8 bosons with linear attraction and Coulomb repulsion in 3D

In the 3D continuum (ħ = 1), 8 bosons have H = Σ pᵢ²/2 + Σ (1/(4rᵢⱼ) + rᵢⱼ), with 28 pairs. Bound the lowest energy E at zero total momentum.

Final and intermediate bounds are rounded outwards (lower ones down, upper ones up), with their coefficients rounded in the safe direction. Gaps come from the printed numbers.

1. Hall and Post's identity. At zero total momentum Σ pᵢ² = Σ (pᵢ − pⱼ)²/8, so H is 1/4 of a sum over pairs of h = −∇² + 1/r + 4r.

2. A Coulomb envelope. Positive powers of r are convex in 1/r, so they lie above their tangents, and −∇² − g/r ≥ −g²/(2ℓ + 2)² at angular momentum ℓ.
Touching at r = 0.9, h ≥ −∇² + 7.2 − 2.24/r ≥ 7.2 − 2.24²/4 ≥ 5.945.
So E ≥ 7·5.945 ≥ 41.61.

3. Local energies. If φu > 0 and Q = r(h − ε)(φu)/φ ≥ 0, then h ≥ ε at that angular momentum, by Barta's inequality. The polynomial u is the series solution of Q = 0, cut off and rounded down.
ε = 6.3, φ = exp(−2r): Q = −ru″ − (2 − 4r)u′ + (5 − 10.3r + 4r²)u.
Then u = 1 + 2.5r gives Q ≥ 12.2r − 21.8r² + 10r³ ≥ 0, as 21.8² ≤ 4·12.2·10.
ε = 6.7, φ = exp(−2.4r): Q = −ru″ − (2 − 4.8r)u′ + (5.8 − 12.46r + 4r²)u.
Then u = 1 + 2.9r + 3.0r² gives Q ≥ 0.28r + 14.0r² − 25.8r³ + 12r⁴ ≥ 0, as 25.8² ≤ 4·14.0·12.
ε = 6.89, φ = exp(−3r): Q = −ru″ − (2 − 6r)u′ + (7 − 15.89r + 4r²)u.
Then u = 1 + 3.5r + 4.93r² + 3.50r³ gives Q ≥ 0.03r + 0.055r² + 23.16r³ − 35.90r⁴ + 14r⁵ ≥ 0, as 35.90² ≤ 4·23.16·14.
ε = 7.02, φ = exp(−3.3r): Q = −ru″ − (2 − 6.6r)u′ + (7.6 − 17.91r + 4r²)u.
Then u = 1 + 3.8r + 6.008r² + 5.075r³ + 2.332r⁴ gives Q ≥ 0.002r + 0.0084r² + 0.01172r³ + 12.426r⁴ − 21.467r⁵ + 9.328r⁶ ≥ 0, as 21.467² ≤ 4·12.426·9.328.
The first polynomial gives E ≥ 7·6.3 = 44.1, and the last E ≥ 7·7.02 = 49.14.

4. A trial state. With all 8 in exp(−r²/2), the relative motion has the oscillator energy 21/2, half of it kinetic, and Σ⟨1/rᵢⱼ⟩ = 28·√(2/π) ≤ 22.341 and Σ⟨rᵢⱼ⟩ = 28·2√(2/π) ≤ 44.682.

5. The upper bound. Stretching that state by t gives ⟨H⟩ ≤ 21/(4t²) + 5.5853/t + 44.682t. At t = 0.68, E ≤ 49.96.

Result: 49.14 ≤ E ≤ 49.96. Relative to the trial state's kinetic energy, (21/4)/0.68² ≈ 11.4, the gaps are 73.2% (Coulomb envelope), 51.4% (first polynomial) and 7.2% (last polynomial). The pair's numerical solution, which guided each ε, would give 49.92 (uncertified).

Second case. 8 bosons have H = Σ pᵢ²/2 + Σ (1/(2rᵢⱼ) + rᵢⱼ), with 28 pairs.

1. Hall and Post's identity. At zero total momentum Σ pᵢ² = Σ (pᵢ − pⱼ)²/8, so H is 1/4 of a sum over pairs of h = −∇² + 2/r + 4r.

2. A Coulomb envelope.
Touching at r = 1, h ≥ −∇² + 8 − 2/r ≥ 8 − 2²/4 = 7.
So E ≥ 7·7 = 49.

3. Local energies.
ε = 7.3, φ = exp(−2r): Q = −ru″ − (2 − 4r)u′ + (6 − 11.3r + 4r²)u.
Then u = 1 + 3r gives Q ≥ 18.7r − 29.9r² + 12r³ ≥ 0, as 29.9² ≤ 4·18.7·12.
ε = 7.8, φ = exp(−2.2r): Q = −ru″ − (2 − 4.4r)u′ + (6.4 − 12.64r + 4r²)u.
Then u = 1 + 3.2r + 3.653r² gives Q ≥ 0.002r + 19.077r² − 33.374r³ + 14.612r⁴ ≥ 0, as 33.374² ≤ 4·19.077·14.612.
ε = 7.95, φ = exp(−2.7r): Q = −ru″ − (2 − 5.4r)u′ + (7.4 − 15.24r + 4r²)u.
Then u = 1 + 3.7r + 5.35r² + 3.74r³ gives Q ≥ 0.02r + 0.102r² + 21.53r³ − 35.60r⁴ + 14.96r⁵ ≥ 0, as 35.60² ≤ 4·21.53·14.96.
ε = 8.07, φ = exp(−3.1r): Q = −ru″ − (2 − 6.2r)u′ + (8.2 − 17.68r + 4r²)u.
Then u = 1 + 4.1r + 6.89r² + 6.12r³ + 2.93r⁴ gives Q ≥ 0.02r + 0.006r² + 0.0008r³ + 16.04r⁴ − 27.33r⁵ + 11.72r⁶ ≥ 0, as 27.33² ≤ 4·16.04·11.72.
The first polynomial gives E ≥ 7·7.3 = 51.1, and the last E ≥ 7·8.07 = 56.49.

4. A trial state. As in the last case.

5. The upper bound. Stretching that state by t gives ⟨H⟩ ≤ 21/(4t²) + 11.171/t + 44.682t. At t = 0.75, E ≤ 57.74.

Result: 56.49 ≤ E ≤ 57.74. Relative to the trial state's kinetic energy, (21/4)/0.75² ≈ 9.33, the gaps are 93.7% (Coulomb envelope), 71.2% (first polynomial) and 13.4% (last polynomial). The pair's numerical solution would give 57.56 (uncertified).